Weighted clusters for the spin-1/2 Heisenberg model on the plaquette square lattice, J = (1, 0.6)

Spins 1/2 sit on the infinite plaquette square lattice. Its 2D cell has four sites (A1 to A4), and A2(0,−1) is A2 shifted by (0,−1) cells. Each cell's eight bonds form two symmetry classes:
class 1, J₁ = 1: A1–A2, A1–A4, A2–A3, A3–A4 (making squares)
class 2, J₂ = 0.6: A1–A2(0,−1), A1–A4(−1,0), A2–A3(−1,0), A3–A4(0,1) (making squares)
H = Σ J Sᵢ·Sⱼ counts each bond once, with ħ = 1. Bound the ground-state energy per site, e.

Bounds are rounded outwards (lower ones down, upper ones up), and a tiny safety margin can shift even round values. Unless stated otherwise, gaps and percentages come from the printed numbers.

Let c₁, c₂ be the means of ⟨S·S⟩ over each class. Then e = c₁ + 0.6 c₂. Adding angular momenta shows 2c₁ + c₂ ≥ −5/4 on a three-arm star (A1, A2, A4, A2(0,−1)) and 2c₁ + 2c₂ ≥ −3/2 on a four-arm star (A1, A2, A4, A2(0,−1), A4(−1,0)). Multiplying by 0.4 and 0.1 and summing gives e ≥ −0.6500.

Any state bounds e from above. These repeat a unit along the given cell vectors, perhaps with commuting or disjoint gates on top, so that interval arithmetic can evaluate them on the infinite lattice.
optimized unit | repeated by | e ≤
four unentangled spins | (1,0) (0,1) | −0.4 + 10⁻⁶
four spins with 8 commuting gates exp(−iθSᶻSᶻ), one a bond, in local axes | (1,0) (0,1) | −0.5224
one 16-site cluster | (2,0) (0,2) | −0.5347
one 16-site cluster joined by three 4-site gates | (2,0) (0,2) | −0.5474

For Anderson's cluster bound, spread one cell's total couplings, 4 for c₁ and 2.4 for c₂, over the matching terms in a cluster, to make an operator W. Averaged over its symmetry copies, ⟨W⟩ = 4e in the ground state, so e ≥ λ/4 for its lowest eigenvalue λ. The weights can be tuned, and other terms added with weights that cancel over equivalent places, since neither changes that average. These are six of 50 clusters tried with tuned weights, each the best trade-off of bound and simplicity in its size range, except IV, picked as a weaker contrast:
I, A1 with its four neighbours and one further site: A1, A2, A4, A3, A2(0,−1), A4(−1,0)
II, A1 with its four neighbours and three further sites: A1, A2, A4, A3, A2(0,−1), A4(−1,0), A2(1,0), A4(0,1)
III, A1 with its four neighbours and six further sites: A1, A2(0,−1), A4(−1,0), A3(−1,−1), A2, A4, A3, A3(−1,0), A3(0,−1), A1(−1,0), A1(0,−1)
IV, a class-2 square with its eight neighbours: A1, A2(0,−1), A3(−1,−1), A4(−1,0), A2, A4, A1(−1,0), A1(0,−1), A3(−1,0), A3(0,−1), A2(−1,−1), A4(−1,−1)
V, A1 with its four neighbours and eight further sites: A1, A2(0,−1), A4(−1,0), A3(−1,−1), A2, A4, A3, A3(−1,0), A3(0,−1), A1(−1,0), A1(0,−1), A1(1,0), A1(0,1)
VI, a class-2 square with its eight neighbours and four further sites: A1, A2(0,−1), A3(−1,−1), A4(−1,0), A2, A4, A1(−1,0), A1(0,−1), A3(−1,0), A3(0,−1), A2(−1,−1), A4(−1,−1), A3, A2(−1,0), A4(0,−1), A1(−1,−1)

The table has certified lower bounds on e, with the number of free weights in brackets. The gap is from a row's best bound to the best trial state's energy, relative to that energy's magnitude, 0.5474.
cluster | sites | bonds by class | equal weights | tuned weights | added pair terms | added four-site terms | gap | seconds
I | 6 | 4+2 | −0.6467 | −0.6108 (1) | −0.6108 (2) | none free | 12% | <0.1
II | 8 | 4+4 | −0.5992 | none free | −0.5924 (1) | none free | 8.2% | 0.1
III | 11 | 8+6 | −0.6045 | −0.5908 (5) | −0.5826 (18) | not run | 6.4% | 0.4
IV | 12 | 8+8 | −0.6422 | −0.5972 (1) | none free | none free | 9.1% | 0.3
V | 13 | 8+8 | −0.5934 | −0.5823 (6) | −0.5730 (26) | not run | 4.7% | 2
VI | 16 | 16+8 | −0.6075 | −0.5825 (2) | −0.5779 (6) | not run | 5.6% | 17
On V, tuned weights close 24% of the gap from −0.5934 and added pair terms 20%. The 11 sites of III beat the 12 of IV by 0.0146.

Number the sites of V from 1 to 13. Each row's terms share its weight evenly.
for | terms | equal weight | mean in a ground state of that W | tuned weight
c₁ | 1–5, 1–6 | 1 | −0.391 | 2.1
c₁ | 2–9, 3–8 | 1 | −0.427 | 0.5
c₁ | 2–11, 3–10 | 1 | −0.469 | 0.5
c₁ | 5–7, 6–7 | 1 | −0.426 | 0.9
c₂ | 1–2, 1–3 | 0.6 | −0.220 | 1.2
c₂ | 2–4, 3–4 | 0.6 | −0.282 | 0.3
c₂ | 5–8, 6–9 | 0.6 | −0.277 | 0.4
c₂ | 5–13, 6–12 | 0.6 | −0.319 | 0.5
Equal weights let c₁ be −0.469 on 2–11 but −0.391 on the equivalent 1–5. Tuning gives these two terms the weights 0.25 and 1.1, and both means become −0.424 in a mixture of the tuned W's lowest states. For total Sᶻ = 1/2, 3/2, 5/2, 7/2, 9/2, W's lowest levels are −2.3301, −2.3301, −2.3301, −1.8959, −1.3720, and no other sector goes below the least of them. With these rounded weights, interval Cholesky factorization proves W ≥ −2.3302, so e ≥ −0.5826. The table's −0.5823 comes from a separate certificate, with the weights tuned to seven decimals.

That optimum still tells apart operators that the lattice makes equivalent. Added terms equalize the sets (a), (b) and (c) in turn, each the best of up to four tried, using eight of the 20 further free weights.
set | added terms | mean just before its turn | weight
(a) | S·S on 1–10, 1–11 | 0.165 | −0.28
(a) | S·S on 1–12, 1–13 | 0.168 | −0.299
(a) | S·S on 2–5, 3–6 | 0.177 | 0.082
(a) | S·S on 4–8, 4–9 | 0.231 | 0.195
(a) | S·S on 7–8, 7–9 | 0.200 | 0.302
(b) | S·S on 4–7 | 0.176 | −0.192
(b) | S·S on 10–13, 11–12 | 0.221 | 0.192
(c) | S·S on 1–8, 1–9 | 0.187 | −0.197
(c) | S·S on 2–6, 3–5 | 0.191 | −0.062
(c) | S·S on 4–10, 4–11 | 0.199 | 0.065
(c) | S·S on 7–12, 7–13 | 0.203 | 0.194
The eight earlier weights are now 2.274, 0.464, 0.451, 0.811, 1.155, 0.318, 0.461, 0.466. With this rounding, W ≥ −2.2996, so e ≥ −0.5749, a gain of 0.0077. With unrounded weights, the three steps bring 68%, 24% and 8% of the gain. The table's −0.5730 comes from a separate certificate, with all 26 free weights tuned to seven decimals.

The best lower bound is the table's entry for V with added pair terms, whose certificate isn't printed. So −0.5730 ≤ e ≤ −0.5474, which is 0.1474 to 0.1730 below the unentangled state's −0.4. Quantum Monte Carlo on 1024 sites at temperature 1/40 gives an uncertified −0.5547 ± 0.0001, 71% of the way from the lower bound to the upper.
uncertified mean | optimum of cluster V | best trial state | difference × coefficient in e
c₁ | −0.4209 | −0.4109 | 0.0100
c₂ | −0.2535 | −0.2276 | 0.0155
The last column adds up to 0.0255, which differs from cluster V's gap of 0.0256 owing to rounding.

Retuning cluster V, without added terms, at other values of J₂ gives these bounds, beside its uncertified means:
J₂ | e ≥ | c₁ | c₂
0 | −0.5001 | −0.50 | 0.00
0.2 | −0.5086 | −0.49 | −0.09
0.4 | −0.5368 | −0.46 | −0.19
0.8 | −0.6405 | −0.39 | −0.32
1 | −0.7077 | −0.35 | −0.35
1.4 | −0.8600 | −0.30 | −0.40
Used as a trial state at another J₂, the original ground state has energy e + (c₂)(J₂ − 0.6), which can't be below that row's bound. Since e ≤ −0.5474, J₂ = 1.4 gives c₂ ≥ (−0.8600 + 0.5474)/0.8 ≥ −0.391 and J₂ = 0.2 gives c₂ ≤ (−0.5086 + 0.5474)/(−0.4) ≤ −0.097.